Using the spin of an open shell in a 2-RDM bound: 7 electrons in 6 orbitals of the radical C[N]C with its N–C3 bond stretched to 3.30 Å

The radical C₂H₆N (SMILES C[N]C, with its heavy atoms numbered from the left), with its N–C3 bond stretched from 1.40 to 3.30 Å. Bond lengths in Å: C1–H6 1.10. We keep 7 electrons in 6 localized ROHF/6-31G* orbitals of the doublet, and freeze the other 18. Filled in the mean field: 1 = sp(N), 2 = σ(C1–H6), 3 = σ(N–C3). Half filled: 4 = p(N). Empty: 5 = σ*(N–C3), 6 = σ*(C1–H6).

H = Σ h_pq E_pq + ½ Σ (pq|rs)(E_pq E_rs − δ_qr E_ps), where E_pq = a_p†a_q + b_p†b_q, and a and b annihilate up and down electrons. Our bounds are for this finite model, defined by these rounded integrals, with h_pq = h_qp, (pq|rs) = (qp|rs) = (rs|pq) and all others zero. Repulsion integrals under 8 were replaced by their mean field. All energies are in millihartree.
h11 = −3319, h22 = −2589, h33 = −2197, h44 = −2965, h55 = −2136, h66 = −1695, h12 = 9, h13 = −17, h14 = −24, h15 = −9, h23 = 95, h24 = −140, h25 = 6, h26 = −130, h35 = −766, h36 = −1, h46 = 88, h56 = −22
(11|11) = 759, (11|22) = 258, (11|33) = 402, (11|44) = 630, (11|55) = 412, (11|66) = 256, (22|22) = 674, (22|33) = 211, (22|44) = 303, (22|55) = 209, (22|66) = 622, (33|33) = 379, (33|44) = 382, (33|55) = 396, (33|66) = 210, (44|44) = 664, (44|55) = 390, (44|66) = 300, (55|55) = 433, (55|66) = 208, (66|66) = 624
(13|13) = 50, (14|14) = 103, (15|15) = 54, (24|24) = 18, (26|26) = 151, (34|34) = 16, (35|35) = 199, (45|45) = 17, (46|46) = 12
(11|13) = −10, (11|23) = −19, (11|24) = 50, (11|25) = −11, (11|26) = 24, (11|35) = 217, (11|36) = 11, (11|46) = −48, (11|56) = 21, (22|12) = −10, (22|13) = −9, (22|14) = 12, (22|15) = −9, (22|24) = −53, (22|25) = 35, (22|35) = 75, (22|36) = −20, (22|46) = 26, (33|13) = 12, (33|15) = 14, (33|24) = 26, (33|25) = −14, (33|26) = 23, (33|35) = 35, (33|36) = 10, (33|46) = −21, (44|23) = −20, (44|24) = 52, (44|25) = −8, (44|26) = 30, (44|35) = 205, (44|46) = −44, (44|56) = 19, (55|13) = 9, (55|15) = 13, (55|24) = 27, (55|25) = −16, (55|26) = 23, (55|35) = 15, (55|36) = 13, (55|46) = −23, (66|12) = −8, (66|14) = 8, (66|24) = −48, (66|25) = 32, (66|35) = 74, (66|36) = −20, (66|46) = 28
(12|14) = 10, (13|15) = 51, (14|16) = −14, (23|26) = −8, (23|35) = −17, (24|26) = 16, (24|35) = 19, (24|46) = −11, (26|35) = 10, (26|46) = −25, (26|56) = 13, (34|45) = 16, (35|46) = −16, (35|56) = 17

How cheaply can we narrow the window on the energy E of the lowest doublet, and how much comes from its spin alone? The variational 2-RDM (two-electron reduced density matrix) lower bound, or bootstrap, is a semidefinite program. Its unknowns are the one- and two-body moments (expectation values), and it minimizes ⟨H⟩ under conditions that the true state meets. The moments that it finds, the minimizer, need not be those of any state. They can be taken real, and averaged over spin rotations. For an open shell, averaging over rotations makes the program smaller but the bound weaker. We start with the sum rules ⟨N⟩ = 7, ⟨E_pq N⟩ = 7⟨E_pq⟩ and ⟨S²⟩ = ¾, and with ⟨O†O⟩ ≥ 0 for every O that removes two electrons (the P condition), adds two (Q) or moves one (G). Our plan from the start is to take the state with Sz = S in place of the average over rotations. In the first step we compare that with some cheap conditions, and then we set a target for the gap. At each later step we try further conditions, going on to larger ones, up to a limit, if none gains much. We shortlist them by their results, and from that list keep the cheapest that meets the target, or else the cheapest that gains at least three quarters as much as the best.

For orbital 1, say, α1 = a1†a1, β1 = b1†b1, α1′ = 1 − α1, n1 = E11, m1 = 2 − n1, q1 = n1 − 1, S1 is its spin, and z1, s1 and d1 project on zero, single and double occupation. A configuration lists the number of electrons in each orbital. The upper bound comes from a trial state, here the lowest doublet eigenvector, at −11635.306. Its main configurations, with their weights rounded down, are 222100 59.3%, 220120 22.6%, 221110 16.4%, 202102 0.46%, 200122 0.17%, 121120 0.13%. Numbers are computed in floating point unless they are called proved. Proved bounds are rounded outwards. Unproved energies and gains can be off by 1 in their last digit, as we round them so that they add up. Working uses the printed numbers, an expectation value given without working uses the unrounded moments, and a 0 may be a small number rounded.

Step 1. P, Q and G give −11639.274, which leaves a gap of 3.968. We show a few of the moments, rounded, in units of 10⁻⁴. We mostly pick ones that differ a lot from the trial state's, or that a test below depends on.
moment | meaning | trial state | minimizer
d6 | σ*(C1–H6) doubly occupied | 81 | 93
m2n6 | holes in σ(C1–H6) times electrons in σ*(C1–H6) | 325 | 369
m3n6 | holes in σ(N–C3) times electrons in σ*(C1–H6) | 133 | 299
S3·S4 | spin correlation of σ(N–C3) and p(N) | −705 | −3
S4·S5 | spin correlation of p(N) and σ*(N–C3) | −949 | −212
S5·S6 | spin correlation of σ*(N–C3) and σ*(C1–H6) | −7 | −24
E53² | a pair from σ(N–C3) to σ*(N–C3) | −7401 | −8631
Against the trial state, the minimizer changes the terms of H that move no electrons by +21.26. Among the others, it saves most on moving a pair from σ(N–C3) to σ*(N–C3) (−24.47).

In this step we search separately for inequalities that involve the total spin, and reserve up to two numbered tests for them, even if other kinds of test promise more. To find the other numbered tests, we scan thousands of simple inequalities and equations at the minimizer, and pick a few that it breaks, favouring short ones with a large estimated gain.

(1) While σ*(C1–H6) holds one electron, the other orbitals have spin 0 or 1, to make ½ in all. Then S6·S = ½(S² + S6² − (S − S6)²) is ¾ or −¼. So S6·S ≥ −¼ s6.
⟨S6·S⟩ = ⟨¾ s6 + S1·S6 + S2·S6 + S3·S6 + S4·S6 + S5·S6⟩ = ¾(20) + 0 + 2 + (−11) + (−23) + (−24) = −41
⟨¼ s6 + S6·S⟩ = ¼(20) + (−41) = −36, which is impossible. The trial state gives 7.1. Mixing in 36/43.1 ≈ 84% of the trial state would repair it, so alone it can close at most that much of the gap.

(2) An odd number of electrons in σ(C1–H6), σ(N–C3) and σ*(C1–H6) leaves a net spin. With Y = m2 + m3 − n6 − 1 and T = S2 + S3 + S6, Y + 2Tz is odd, so its square is at least 1, and averaging over rotations gives 3Y² + 4T² ≥ 3.
⟨Y²⟩ = ⟨1 − m2 − m3 + 3 n6 + 2 z2 + 2 z3 + 2 d6 + 2 m2m3 − 2 m2n6 − 2 m3n6⟩ = 10000 − 209 − 5781 + 3(207) + 2(93) + 2(2704) + 2(93) + 2(145) − 2(369) − 2(299) = 9365
⟨T²⟩ = ⟨¾ s2 + ¾ s3 + ¾ s6 + 2 S2·S3 + 2 S2·S6 + 2 S3·S6⟩ = ¾(23) + ¾(374) + ¾(20) + 2(−12) + 2(2) + 2(−11) ≈ 271
⟨3Y² + 4T² − 3⟩ = 3(9365) + 4(271) − 30000 = −821, which is impossible. The trial state gives 110.

Erdahl's T2 condition is ⟨O†O + OO†⟩ ≥ 0 for any sum O of products of a creator followed by two annihilators. The three-body terms cancel.
(3) This tests the amplitude for moving an electron from σ(N–C3) to σ*(N–C3) with the T2 operators u = a4†a3a5, v = b4†a3b3 and w = b4†a5b5, writing (u,v) for ⟨u†v + vu†⟩.
(u,u) = ⟨α3α4′α5 + α3′α4α5′⟩ = ⟨¼ m3 + ¼ n5 + ¼ m3q4 − ¼ m3n5 − ¼ q4n5 − ⅓ S3·S4 + ⅓ S3·S5 − ⅓ S4·S5⟩ = ¼(5781) + ¼(5813) + ¼(−126) − ¼(11185) − ¼(−130) − ⅓(−3) + ⅓(53) − ⅓(−212) ≈ 193
(v,v) = ⟨α3β3β4′ + α3′β3′β4⟩ = ⟨½ − ½ m3 − ½ q4 + z3 + ½ m3q4⟩ = 5000 − ½(5781) − ½(16) + 2704 + ½(−126) = 4742.5
(w,w) = ⟨β4′α5β5 + β4α5′β5′⟩ = ⟨½ + ½ q4 − ½ n5 + d5 − ½ q4n5⟩ = 5000 + ½(16) − ½(5813) + 2732 − ½(−130) = 4898.5
(u,v) = ⟨a5†b4†b3a4⟩ = ⟨⅙ E53 + ⅙ E53q4 + ⅓ E43E54⟩ = ⅙(−179) + ⅙(−9) + ⅓(−4620) ≈ −1571
(u,w) = ⟨−a4†b5†b4a3⟩ = ⟨−⅙ E53 − ⅙ E53q4 − ⅓ E43E54⟩ = −⅙(−179) − ⅙(−9) − ⅓(−4620) ≈ 1571
(v,w) = ⟨a5†b5†b3a3⟩ = ⟨½ E53²⟩ = ½(−8631) = −4315.5
For O = 4u + v − w, (O,O) = 16(193) + 4742.5 + 4898.5 + 8(−1571) − 8(1571) − 2(−4315.5) = −3776, which is impossible. The trial state gives 290.

T1 is like T2, but for products of three annihilators. T2′ extends T2 by letting each of its two squares add its own single annihilators, on any of the same orbitals, to O. Braces limit O to some orbitals. Three sets in braces give the orbitals for each of O's three factors. Doublet or quartet limits O to that spin. We can ask that a few orbitals have a positive reduced density matrix, with only the electron numbers and spins that the other orbitals can complete. Its higher moments are new unknowns, shared with any other condition on those orbitals.
A condition's cost is its number of Lagrange multipliers: one for an equation or inequality, and r(r + 1)/2 for each spin block with r rows, which makes 2034 for P, Q and G. Its least eigenvalue is that of its matrix at the current minimizer, in the moments' units, with a row for each distinct product of operators. Its gain is the rise in the bound when we add it and solve again. A density matrix has a row for each allowed state. Higher moments are chosen to make the least eigenvalue as large as possible, even where kept conditions share them.
Instead of averaging over rotations, we can take the member |ψ⟩ of the multiplet with Sz = S. Its up and down moments are then separate unknowns, the sum rules say that N↑ − 4, N↓ − 3 and S₊ = Σ a_p†b_p annihilate it, and each block has one change in Sz instead of one spin.
To search for good orbitals for a type of condition, we estimate the gains of many choices, solve with up to three of the most promising, and list the best. Other candidates may just take the orbitals of a numbered test. In all we solve with 14 conditions, and list 11.
condition | cost | least eigenvalue | gain
(2) alone | 1 | – | 0.141
(1) alone | 1 | – | 0.041
(1) for every choice of orbitals | 6 | – | 0.064
(3) with any coefficients | 6 | −329 | 1.033
(3) for every choice of orbitals | 60 | – | 1.020
density matrix of {2,3,6} | 104 | −2.3 | 0.245
quartet T1 | 210 | −49 | 0.534
T2′ on {3,4,5}†{3,4}{4,5} | 423 | −872 | 1.374
T2 on {3,4,5} | 423 | −820 | 1.389
density matrix of {2,3,4,5} | 846 | −19 | 2.267
P, Q and G for Sz = S | 5772 | – | 3.108
Taking Sz = S gains most in this table, but we put a low cap on the others' cost. Adding all of T1 instead would gain 3.283 at a cost of 2695. As planned, we take Sz = S from now on, and the gap falls to 0.860. We set a target of 0.15.

Step 2.
moment | meaning | trial state | minimizer
m2n5 | holes in σ(C1–H6) times electrons in σ*(N–C3) | 134 | 237
n5n6 | electrons in σ*(N–C3) times electrons in σ*(C1–H6) | 116 | 224
α3 − β3 | spin density of σ(N–C3) | 1266 | 1276
α4 − β4 | spin density of p(N) | 7767 | 7743
E42E53 | electrons from σ(C1–H6) to p(N) and from σ(N–C3) to σ*(N–C3) | −96 | −273

The negative eigenvalues of the whole T1 matrix, over spin orbitals, add up to −478 in those units, with most weight on products of the orbitals 236 (12%), 256 (12%), 235 (8%) and 246 (8%). Those of T2 add up to −2062, led by 2†25 (3%), 5†26 (3%), 2†23 (3%) and 5†35 (3%).

(4) In a doublet, the spins of σ(N–C3) and σ*(N–C3) are correlated equally along every axis, since S3·S5 − 3 S3z S5z has spin 2, which can't couple ½ to ½.
⟨S3·S5 − 3 S3z S5z⟩ = ⟨½ α3′α5 − ½ β3′α5 − ½ α3′β5 − a3†b5†b3a5 + ½ β3′β5⟩ = ½(2482) − ½(3387) − ½(2278) − (−262) + ½(2641) = −9, which is impossible.

Spin-resolved P, Q and G count only the part of O|ψ⟩ whose spin equals its Sz = M ≥ 0. With O′ = [S₊, O] and O″ = [S₊, O′], its squared norm is ⟨O†O⟩ − ⟨O′†O′⟩/(2M + 2) + ⟨O″†O″⟩/(2(2M + 2)(2M + 3)). The quadrupole sum rules say that all two-body operators of spin 2 have zero expectation in a doublet.
We solve with 10 conditions, and list 7.
condition | cost | least eigenvalue | gain
quadrupole sum rules | 120 | – | 0.058
density matrix of {3,5,6} | 218 | – | 0.050
spin-resolved Q | 786 | −13 | 0.025
spin-resolved P | 786 | −6.8 | 0.016
T1 on {2,6}{3,5}{3,4,5,6} | 1002 | −26 | 0.166
T2 on {1,3,5}†{2}{1,2,3,5} | 1020 | −16 | 0.054
spin-resolved G | 3294 | −34 | 0.107
We keep T1 on {2,6}{3,5}{3,4,5,6}, and the gap falls to 0.694.

Step 3. The unit is now 10⁻⁵.
moment | meaning | trial state | minimizer
m2n5 | holes in σ(C1–H6) times electrons in σ*(N–C3) | 1342 | 2048
n5n6 | electrons in σ*(N–C3) times electrons in σ*(C1–H6) | 1162 | 1884
α3 − β3 | spin density of σ(N–C3) | 12661 | 12750
α4 − β4 | spin density of p(N) | 77671 | 77489
E51² | a pair from sp(N) to σ*(N–C3) | −2576 | −3248

The negative eigenvalues of T1 add up to −2367, led by 246 (17%), 256 (5%), 235 (5%) and 236 (5%). Those of T2 add up to −11238, led by 2†16 (5%), 6†46 (3%), 2†24 (3%) and 4†35 (3%).

(5) In a doublet, the spins of σ(C1–H6) and p(N) are correlated equally along every axis, since S2·S4 − 3 S2z S4z has spin 2, which can't couple ½ to ½.
⟨S2·S4 − 3 S2z S4z⟩ = ⟨½ α2′α4 − ½ β2′α4 − ½ α2′β4 − a2†b4†b2a4 + ½ β2′β4⟩ = ½(780) − ½(745) − ½(210) − 79 + ½(303) = −15, which is impossible.

We solve with 18 conditions, and list 11.
condition | cost | least eigenvalue | gain
quadrupole sum rules | 120 | – | 0.038
density matrix of {3,5,6} | 218 | – | 0.020
spin-resolved Q | 786 | −52 | 0.011
spin-resolved P | 786 | −39 | 0.008
T2 on {2,3,6}†{2,4}{4,6} | 1020 | −64 | 0.013
T1 on {2,4}{2,4,6}{3,4,5,6} | 1048 | −104 | 0.097
T1 on {2,4,5}{2,4,6}{3,4,5,6} | 2090 | −131 | 0.155
T2 on {2,3,4,6}†{4,6}{2,4,6} | 2136 | −68 | 0.015
T2 on {2,5,6}†{2,4}{4,5,6} | 2592 | −76 | 0.037
T1 on {2,3,4,5,6} | 2660 | −143 | 0.191
spin-resolved G | 3294 | −228 | 0.066
We keep T1 on {2,4,5}{2,4,6}{3,4,5,6}, and the gap falls to 0.539.

Step 4. The unit is now 10⁻⁴.
moment | meaning | trial state | minimizer
m2n5 | holes in σ(C1–H6) times electrons in σ*(N–C3) | 134 | 198
n5n6 | electrons in σ*(N–C3) times electrons in σ*(C1–H6) | 116 | 184
α3 − β3 | spin density of σ(N–C3) | 1266 | 1270
α4 − β4 | spin density of p(N) | 7767 | 7759
E41E61 | electrons from sp(N) to p(N) and from sp(N) to σ*(C1–H6) | 86 | 218
Against the trial state, the minimizer changes the terms of H that move no electrons by +0.68. Among the others, it saves most on moving two electrons from sp(N) to p(N) and σ*(C1–H6) (−0.37), then a pair from sp(N) to σ*(N–C3) (−0.30), then two electrons from σ(C1–H6) and σ(N–C3) to p(N) and σ*(N–C3) (−0.20).

The negative eigenvalues of T1 add up to −105, led by 246 (12%), 166 (10%), 235 (8%) and 126 (7%). Those of T2 add up to −655, led by 2†16 (8%), 1†16 (4%), 1†12 (4%) and 6†26 (3%).

We solve with 20 conditions, and list 12. From a long list like this one we also drop some at random, but never the best of all.
condition | cost | least eigenvalue | gain
quadrupole sum rules | 120 | – | 0.035
spin-resolved Q | 786 | −3.9 | 0.006
spin-resolved P | 786 | −3.6 | 0.002
T2 on {1,4}†{5,6}{1,3,5} | 1166 | −2.5 | 0.025
T2′ on {1,3,5} | 1896 | −1.6 | 0.014
T1 on {2,3,4,5,6} | 2660 | −5.5 | 0.036
T1 on {1,2,4,5,6} | 2660 | −4.2 | 0.074
spin-resolved G | 3294 | −19 | 0.046
T2 on {1,2,3,4,5,6}†{1,2,6}{1,2,6} | 5598 | −6.6 | 0.045
all of T1 | 8610 | −8.9 | 0.233
T2′ on {1,3,5,6} | 9912 | −11 | 0.086
T2′ on {1,3,5}†{1,2,3,5,6}{1,2,3,5,6} | 14270 | −5.0 | 0.131
We keep all of T1, and the gap falls to 0.306.

Step 5. The unit is now 10⁻⁵.
moment | meaning | trial state | minimizer
m2n5 | holes in σ(C1–H6) times electrons in σ*(N–C3) | 1342 | 1660
n5n6 | electrons in σ*(N–C3) times electrons in σ*(C1–H6) | 1162 | 1482
α3 − β3 | spin density of σ(N–C3) | 12661 | 12699
α4 − β4 | spin density of p(N) | 77671 | 77624
E51² | a pair from sp(N) to σ*(N–C3) | −2576 | −3028

The negative eigenvalues of T2 add up to −1442, led by 1†16 (7%), 1†12 (7%), 6†26 (7%) and 2†16 (5%).

(6) In a doublet, the spins of sp(N) and σ*(C1–H6) are correlated equally along every axis, since S1·S6 − 3 S1z S6z has spin 2, which can't couple ½ to ½.
⟨S1·S6 − 3 S1z S6z⟩ = ⟨½ α1′α6 − ½ β1′α6 − ½ α1′β6 − a1†b6†b1a6 + ½ β1′β6⟩ = −3, which is impossible.

A triangle inequality says that the probabilities of an occupation pattern on three spin orbitals and of its opposite have a nonnegative sum.
We solve with 10 conditions, and list 9.
condition | cost | least eigenvalue | gain
quadrupole sum rules | 120 | – | 0.026
density matrix of {1,3,4} | 218 | – | 0.020
spin-resolved Q | 786 | −22 | 0.004
spin-resolved P | 786 | −0.25 | 0.000
all triangle inequalities | 880 | 2.2 | 0.000
spin-resolved G | 3294 | −75 | 0.018
T2′ on {1,3,5}†{1,2,3,5,6}{1,2,3,5,6} | 14270 | −20 | 0.052
T2 on {1,2,3,4,5,6}†{1,2,6}{2,4,6} | 15852 | −23 | 0.033
T2′ on {1,2,3,4,6}†{1,2,5,6}{2,4,5,6} | 34056 | −72 | 0.133
We keep T2′ on {1,2,3,4,6}†{1,2,5,6}{2,4,5,6}, and the gap falls to 0.173.

Step 6.
moment | meaning | trial state | minimizer
q4 | excess electrons in p(N) | −3 | 19
s4 | p(N) singly occupied | 99911 | 99876
α3 − β3 | spin density of σ(N–C3) | 12661 | 12690
α4 − β4 | spin density of p(N) | 77671 | 77629
E51² | a pair from sp(N) to σ*(N–C3) | −2576 | −2819

The negative eigenvalues of T2 add up to −416, led by 5†35 (6%), 3†35 (6%), 1†13 (4%) and 4†26 (4%).

(7) In a doublet, the spins of σ(C1–H6) and σ*(N–C3) are correlated equally along every axis, since 3 S2z S5z − S2·S5 has spin 2, which can't couple ½ to ½.
⟨3 S2z S5z − S2·S5⟩ = ⟨−½ α2′α5 + ½ β2′α5 + ½ α2′β5 + a2†b5†b2a5 − ½ β2′β5⟩ = −½(431) + ½(416) + ½(286) + 8 − ½(298) = −5.5, which is impossible.

We solve with 7 conditions, and list 6.
condition | cost | least eigenvalue | gain
quadrupole sum rules | 120 | – | 0.012
density matrix of {1,3,4} | 218 | – | 0.006
spin-resolved Q | 786 | −17 | 0.002
spin-resolved P | 786 | −2.8 | 0.000
spin-resolved G | 3294 | −15 | 0.006
T2 on {2,3,4,5,6} | 33350 | −11 | 0.029
We keep T2 on {2,3,4,5,6}, and the gap falls to 0.144.

That meets the target. All three spin-resolved conditions and the quadrupole sum rules, in place of our additions, would leave 0.677. Leaving out each addition in turn would lose 0.000, 0.000, 0.061, 0.094 and 0.029. So T1 on {2,4,5}{2,4,6}{3,4,5,6}, the costliest that the target can spare, could now be dropped, which would save 2090 and leave a gap of 0.144. For comparison, P, Q and G for Sz = S would leave 0.306 with all of T1 at a cost of 8610, or 0.010 with all of T2′ at a cost of 109632.

For the conditions that we kept, the Lagrange multipliers write H as a constant plus terms with nonnegative expectation values (a sum-of-squares certificate, too long to print). Rounding them and the trial state, checking in exact arithmetic and rounding the result outwards proves −11635.451 ≤ E ≤ −11635.306.
Evaluating the certificate in the trial state shows where the remaining gap is, rounded so as to add up: 0.001 in P, 0.016 in Q, 0.027 in G, 0.040 in all of T1, 0.037 in T2′ on {1,2,3,4,6}†{1,2,5,6}{2,4,5,6} and 0.023 in T2 on {2,3,4,5,6}. The other conditions have under 0.001 each.